Rotating before bounding: six Pauli strings on five qubits

Each site has a spin ½ with Pauli matrices X, Y, Z, and a string is a product of these. Enclose the lowest eigenvalue E₀ of
  (a) H = Z₃ + 2X₅ − Z₁X₂ + 2Z₁Z₂ + X₂X₄ − Y₂X₅
  (b) H = −Z₃ − 2X₅ − Z₁X₂ − 2Z₁Z₂ − X₂X₄ − 2Y₂X₅
  (c) H = 2Z₃ − X₅ + 2Z₁X₂ − Z₁Z₂ + 2X₂X₄ − 3Y₂X₅

Bounds, including intermediate ones, are rounded outwards (lower ones down, upper ones up). Percentages come from the rounded numbers as printed.

(a) A sum Σ aP of mutually anticommuting strings squares to Σ a², so it is at least −√(Σ a²). Splitting the terms into such groups,
  2Z₁Z₂ + X₂X₄ − Y₂X₅ ≥ −√(4 + 1 + 1) = −√6
  −Z₁X₂ + Z₃ + 2X₅ ≥ −4 (term by term)
and E₀ ≥ −4 − √6 ≥ −6.4495.

A unitary U = exp(iθG/2) keeps the spectrum but changes this bound, so G and θ can be chosen to improve it. A string P that anticommutes with G becomes U†PU = cP + i·sPG, where c = cos θ and s = sin θ. G = Y₂ with c = 0.96, s = 0.28 sends
  −Z₁X₂ → −0.96Z₁X₂ + 0.28Z₁Z₂, 2Z₁Z₂ → 1.92Z₁Z₂ + 0.56Z₁X₂, X₂X₄ → 0.96X₂X₄ − 0.28Z₂X₄
and gives H′ = Z₃ + 2X₅ − 0.4Z₁X₂ + 2.2Z₁Z₂ + 0.96X₂X₄ − 0.28Z₂X₄ − Y₂X₅.

Grouping again,
  −0.4Z₁X₂ − 0.28Z₂X₄ ≥ −0.489
  2.2Z₁Z₂ + 0.96X₂X₄ − Y₂X₅ ≥ −2.601
  Z₃ ≥ −1
  2X₅ ≥ −2
so E₀ ≥ −6.09.

For an upper bound, use the original H and take these blocks side by side (unnormalized, with Z = 1 on ↑):
  (2 + i)|↑↑⟩ + 5|↑↓⟩ on sites 1 and 2, with ⟨X₂⟩ = ⟨Z₁X₂⟩ = 2/3, ⟨Y₂⟩ = −1/3, ⟨Z₁Z₂⟩ = −2/3
  |↓⟩ on site 3, with ⟨Z₃⟩ = −1
  |↑⟩ − |↓⟩ on site 4, with ⟨X₄⟩ = −1
  |↑⟩ − |↓⟩ on site 5, with ⟨X₅⟩ = −1
A term's mean is the product of its parts' means in the blocks. This gives ⟨H⟩ = −1 + 2·(−1) − 2/3 + 2·(−2/3) + (2/3)·(−1) − (−1/3)·(−1) = −6.

Hence −6.09 ≤ E₀ ≤ −6, a gap of 1.5% of the trial energy's depth below the spectrum's mean (at 0). Numerically (uncertified) E₀ ≈ −6.0000, so the lower bound has all of the slack.

(b) Grouping the terms,
  −2Z₁Z₂ − X₂X₄ − 2Y₂X₅ ≥ −√(4 + 1 + 4) = −3
  −Z₁X₂ − Z₃ − 2X₅ ≥ −4 (term by term)
and E₀ ≥ −7.

G = Y₂ with c = 0.96, s = −0.28 sends
  −Z₁X₂ → −0.96Z₁X₂ − 0.28Z₁Z₂, −2Z₁Z₂ → −1.92Z₁Z₂ + 0.56Z₁X₂, −X₂X₄ → −0.96X₂X₄ − 0.28Z₂X₄
and gives H′ = −Z₃ − 2X₅ − 0.4Z₁X₂ − 2.2Z₁Z₂ − 0.96X₂X₄ − 0.28Z₂X₄ − 2Y₂X₅.

Grouping again,
  −0.4Z₁X₂ − 0.28Z₂X₄ ≥ −0.489
  −2.2Z₁Z₂ − 0.96X₂X₄ − 2Y₂X₅ ≥ −3.125
  −Z₃ ≥ −1
  −2X₅ ≥ −2
so E₀ ≥ −6.614.

For an upper bound, use the original H and take these blocks side by side:
  (1 + i)|↓↑⟩ − 3|↓↓⟩ on sites 1 and 2, with ⟨X₂⟩ = −6/11, ⟨Y₂⟩ = ⟨Z₁X₂⟩ = 6/11, ⟨Z₁Z₂⟩ = 7/11
  |↑⟩ on site 3, with ⟨Z₃⟩ = 1
  |↑⟩ − |↓⟩ on site 4, with ⟨X₄⟩ = −1
  |↑⟩ + |↓⟩ on site 5, with ⟨X₅⟩ = 1
This gives ⟨H⟩ = −1 − 2 − 6/11 − 2·(7/11) − (−6/11)·(−1) − 2·(6/11) = −71/11 ≤ −6.4545.

Hence −6.614 ≤ E₀ ≤ −6.4545, a gap of 2.5% of the trial energy's depth below the spectrum's mean (at 0). Numerically E₀ ≈ −6.4641, so the lower bound has 94% of the slack.

(c) Grouping the terms,
  −Z₁Z₂ + 2X₂X₄ − 3Y₂X₅ ≥ −√(1 + 4 + 9) = −√14
  2Z₁X₂ + 2Z₃ − X₅ ≥ −5 (term by term)
and E₀ ≥ −5 − √14 ≥ −8.7417.

G = Z₁Z₂X₅ with c = 0.6, s = 0.8 sends
  2Z₁X₂ → 1.2Z₁X₂ + 1.6Y₂X₅, 2X₂X₄ → 1.2X₂X₄ + 1.6Z₁Y₂X₄X₅, −3Y₂X₅ → −1.8Y₂X₅ + 2.4Z₁X₂
and gives H′ = 2Z₃ − X₅ + 3.6Z₁X₂ − 0.2Y₂X₅ − Z₁Z₂ + 1.2X₂X₄ + 1.6Z₁Y₂X₄X₅.

Grouping again,
  3.6Z₁X₂ − Z₁Z₂ + 1.6Z₁Y₂X₄X₅ ≥ −4.065
  2Z₃ ≥ −2
  1.2X₂X₄ − 0.2Y₂X₅ ≥ −1.217
  −X₅ ≥ −1
so E₀ ≥ −8.282.

For an upper bound, use the original H and take these blocks side by side:
  (4 − 3i)|↓↑↑⟩ + (4 − 3i)|↓↑↓⟩ + 6|↓↓↑⟩ + 6|↓↓↓⟩ on sites 1, 2 and 5, with ⟨X₂⟩ = 48/61, ⟨X₅⟩ = 1, ⟨Z₁X₂⟩ = −48/61, ⟨Z₁Z₂⟩ = 11/61, ⟨Y₂X₅⟩ = 36/61
  |↓⟩ on site 3, with ⟨Z₃⟩ = −1
  |↑⟩ − |↓⟩ on site 4, with ⟨X₄⟩ = −1
This gives ⟨H⟩ = 2·(−1) − 1 + 2·(−48/61) − 11/61 + 2·(48/61)·(−1) − 3·(36/61) = −494/61 ≤ −8.0983.

Hence −8.282 ≤ E₀ ≤ −8.0983, a gap of 2.3% of the trial energy's depth below the spectrum's mean (at 0). Numerically E₀ ≈ −8.0990, so the lower bound has over 99% of the slack.